Bazley's bounds for two particles on a 3-sphere, with softened dipolar repulsion

Two spin-½ fermions on the surface of a 3-sphere in ℝ⁴ have H = −½(∇₁² + ∇₂²) + V, with V = 5/(1 + r³) along the chord r, for unit radius. E is the lowest level of symmetry ¹Fᵉ, whose states are functions of r times (ζ₁z₂ − ζ₂z₁)(ζ₁² − ζ₂²), with ζ = x + iy.

Bounds are rounded outwards (lower ones down, upper ones up). Gaps come from the printed numbers.

Write the state as f(r) times the free state with orbital momenta 1 and 3. On f, H = 9 + K + V, and means ⟨…⟩ have the weight r⁶(4 − r²)^(5/2) on [0, 2]. Here Krᵏ = ¼k(k + 12) rᵏ − k(k + 5) rᵏ⁻², so Kr² = −14 + 7r² and Kr⁴ = −36r² + 16r⁴. ⟨Krᵏ⟩ = 0 and ⟨r⟩ = μ = (65536/15015)/π ≈ 1.389328 give ⟨r²⟩ = 2, ⟨r³⟩ = (32/15)μ, ⟨r⁴⟩ = 9/2, ⟨r⁵⟩ = (256/51)μ, ⟨r⁶⟩ = 11, ⟨r⁷⟩ = (4096/323)μ, ⟨r⁸⟩ = 143/5, ⟨r⁹⟩ = (32768/969)μ and ⟨r¹¹⟩ = (2097152/22287)μ.

K has eigenfunctions f₀ = 1, f₁ = 1 − (1/2)r² and f₂ = 1 − (8/7)r² + (2/7)r⁴, at 0, 7 and 16, and ⟨f₁²⟩ = ⟨1 − r² + (1/4)r⁴⟩ = 1 − 2 + 9/8 = 1/8 and ⟨f₂²⟩ = ⟨1 − (16/7)r² + (92/49)r⁴ − (32/49)r⁶ + (4/49)r⁸⟩ = 1 − 32/7 + 414/49 − 352/49 + 572/245 = 1/35. If P projects on the first n, Schwarz's inequality gives Bazley's V ≥ P(PV⁻¹P)⁻¹P. K plus this smaller operator is an n × n matrix with all other levels untouched, so its levels are lower bounds. V⁻¹ = (1 + r³)/5 needs
⟨f₀|1 + r³|f₀⟩ = ⟨1 + r³⟩ = 1 + (32/15)μ
⟨f₀|1 + r³|f₁⟩ = ⟨1 − (1/2)r² + r³ − (1/2)r⁵⟩ = 1 − 1 + (32/15)μ − (128/51)μ = −(32/85)μ
⟨f₁|1 + r³|f₁⟩ = ⟨1 − r² + r³ + (1/4)r⁴ − r⁵ + (1/4)r⁷⟩ = 1/8 + (1376/4845)μ
⟨f₀|1 + r³|f₂⟩ = ⟨1 − (8/7)r² + r³ + (2/7)r⁴ − (8/7)r⁵ + (2/7)r⁷⟩ = (32/1615)μ
⟨f₁|1 + r³|f₂⟩ = ⟨1 − (23/14)r² + r³ + (6/7)r⁴ − (23/14)r⁵ − (1/7)r⁶ + (6/7)r⁷ − (1/7)r⁹⟩ = −(2528/33915)μ
⟨f₂|1 + r³|f₂⟩ = ⟨1 − (16/7)r² + r³ + (92/49)r⁴ − (16/7)r⁵ − (32/49)r⁶ + (92/49)r⁷ + (4/49)r⁸ − (32/49)r⁹ + (4/49)r¹¹⟩ = 1/35 + (19168/287385)μ.
Normalized, V⁻¹ ≈ [[0.7928, −0.2959, 0.03257], [−0.2959, 0.8313, −0.3466], [0.03257, −0.3466, 0.8487]], which is inverted before rounding.
n = 1 gives the level 5/(1 + (32/15)μ) ≈ 1.261 < 7, so E − 9 ≥ 1.261.
For n = 2, inverting and adding K gives [[1.4546, 0.5177], [0.5177, 8.3872]], with lowest eigenvalue 4.9209 − √(3.4663² + 0.5177²) ≈ 1.416 < 16, so E − 9 ≥ 1.416.
For n = 3, inverting and adding K gives [[1.480, 0.606, 0.191], [0.606, 8.698, 0.670], [0.191, 0.670, 17.445]], with lowest eigenvalue 1.428 < 27, so E − 9 ≥ 1.428.

Rayleigh–Ritz in the same functions gives upper bounds. Here are the bounds on E − 9, with gaps relative to V's shift of this level, about 1.43.
n | lower | upper | gap
1 | 1.261 | 1.483 | 16%
2 | 1.416 | 1.431 | 1.0%
4 | 1.428761 | 1.428778 | 0.0012%
8 | 1.42877688 | 1.42877719 | 2.2×10⁻⁵%
16 | 1.42877717451 | 1.42877717452 | 7.0×10⁻¹⁰%
Altogether 10.42877717451 ≤ E ≤ 10.42877717452.